Making a bootstrap see the offset charge of a loop of three Josephson junctions

Superconducting islands 1 and 2 and the ground, 0, are joined by the junctions 1–0, 1–2 (flux phase π) and 2–0. A junction of the default area, 1, has capacitance C and Josephson energy 0.25, in units of e²/2C. H = 4(n − g)ᵀc⁻¹(n − g) + V, where c is the capacitance matrix in units of C, nⱼ = −i ∂/∂φⱼ counts Cooper pairs, with no cut-off, the offset charges are g = (0.5, 0), and
  V = −0.25 cos φ₁ − 0.25 cos φ₂ + 0.25 cos(φ₁ − φ₂).
Bound the ground energy E₀.

Bounds, including those on the charging energy, ε and the shift, are rounded outwards (lower ones down, upper ones up). Gaps and percentages come from the printed numbers.

Here c = [2, −1; −1, 2], so the charging energy at g = 0 is (8n₁² + 8n₁n₂ + 8n₂²)/3. With the offsets it is (8n₁² + 8n₁n₂ + 8n₂² − 8n₁ − 4n₂ + 2)/3. With uⱼ = exp(iφⱼ), n − g has the same commutators as n, so squares alone can't prove more than the ground energy at g = 0. But charges are integers, which makes each of these products P nonnegative:
  n₁(n₁ − 1), n₂(n₂ − 1), (n₁ + n₂)(n₁ + n₂ − 1), (n₁ − n₂)(n₁ − n₂ − 1)

Subtracting
  1.2n₁(n₁ − 1) + 1.2(n₁ + n₂)(n₁ + n₂ − 1)
leaves the charging energy (4n₁² + 4n₁n₂ + 22n₂² − 4n₁ − 2n₂ + 10)/15, which is at least 0.6 for all real n. Its offset can only raise the energy, so E₀ ≥ 0.6 + min ε, where ε is the local energy of any exp F under (4n₁² + 4n₁n₂ + 22n₂²)/15 + V. Take
  F = 0.47 cos φ₁ + 0.14 cos φ₂ − 0.14 cos(φ₁ − φ₂)
  ∂₁F = −0.47 sin φ₁ + 0.14 sin(φ₁ − φ₂)
  ∂₂F = −0.14 sin φ₂ − 0.14 sin(φ₁ − φ₂)
  ε = (−4365 − 7390 cos φ₁ − 2692 cos φ₂ + 2209 cos 2φ₁ + 658 cos(φ₁ + φ₂) + 2692 cos(φ₁ − φ₂) + 1078 cos 2φ₂ − 658 cos(2φ₁ − φ₂) − 1960 cos(φ₁ − 2φ₂) + 1078 cos(2φ₁ − 2φ₂))/75000
A sum of squares proves ε ≥ −0.138, so E₀ ≥ 0.462. On the charge states (−1, 1), (0, 0), (1, 0), (1, 1), (2, −1),
  H = [14/3, 0.125, 0, 0, 0; 0.125, 2/3, −0.125, 0, 0; 0, −0.125, 2/3, −0.125, 0.125; 0, 0, −0.125, 14/3, 0; 0, 0, 0.125, 0, 14/3],
and the vector (−0.03, 0.98, 1, 0.03, −0.03) gives E₀ ≤ 0.5360.

Level L imposes ⟨O†O⟩ ≥ 0 on products of up to L of V's exponentials, or up to L − 1 and one charge, and ⟨O†PO⟩ ≥ 0 on products of up to L − 1. The duals are checked exactly. The gap is the distance to the best upper bound, relative to the shift E₀(g) − E₀(0) ≈ 0.563.

L | free moments | lower bound without P | with P | gap | seconds
1 | 20 | −0.058 | 0.467 | 0.11 | 0.04
2 | 98 | −0.031975 | 0.531496 | 1.3×10⁻⁴ | 0.4
3 | 248 | −0.03189358 | 0.53157111 | 1.8×10⁻⁷ | 9

A trial state with all |nⱼ| ≤ 15 gives E₀ ≤ 0.53157121. At g = 0, the last bound without P and a similar trial state put E₀(0) in [−0.03189358, −0.03189328], so the shift lies in [0.56346439, 0.56346479].

kept at level 2 (selected cases) | lower bound | part of the full gain
no P | −0.0320 | 0%
only ⟨P⟩ ≥ 0 | 0.4933 | 93.2%
only single islands' P | 0.4144 | 79.2%
only P = n₁(n₁ − 1) | 0.4144 | 79.2%
only P = n₂(n₂ − 1) | −0.0320 | 0%
only P = (n₁ + n₂)(n₁ + n₂ − 1) | 0.4144 | 79.2%
everything | 0.5314 | 100%

The last optimum without P has ⟨n⟩ = g, and its least ⟨P⟩ is ⟨n₁(n₁ − 1)⟩ = −0.24, which no integer charge allows.

As the first offset varies:

g₁ | E₀, from level 2 and a trial state
0 | [−0.031975, −0.031893]
0.1 | [−0.00590, −0.00578]
0.2 | [0.07218, 0.07233]
0.3 | [0.20130, 0.20148]
0.4 | [0.37690, 0.37712]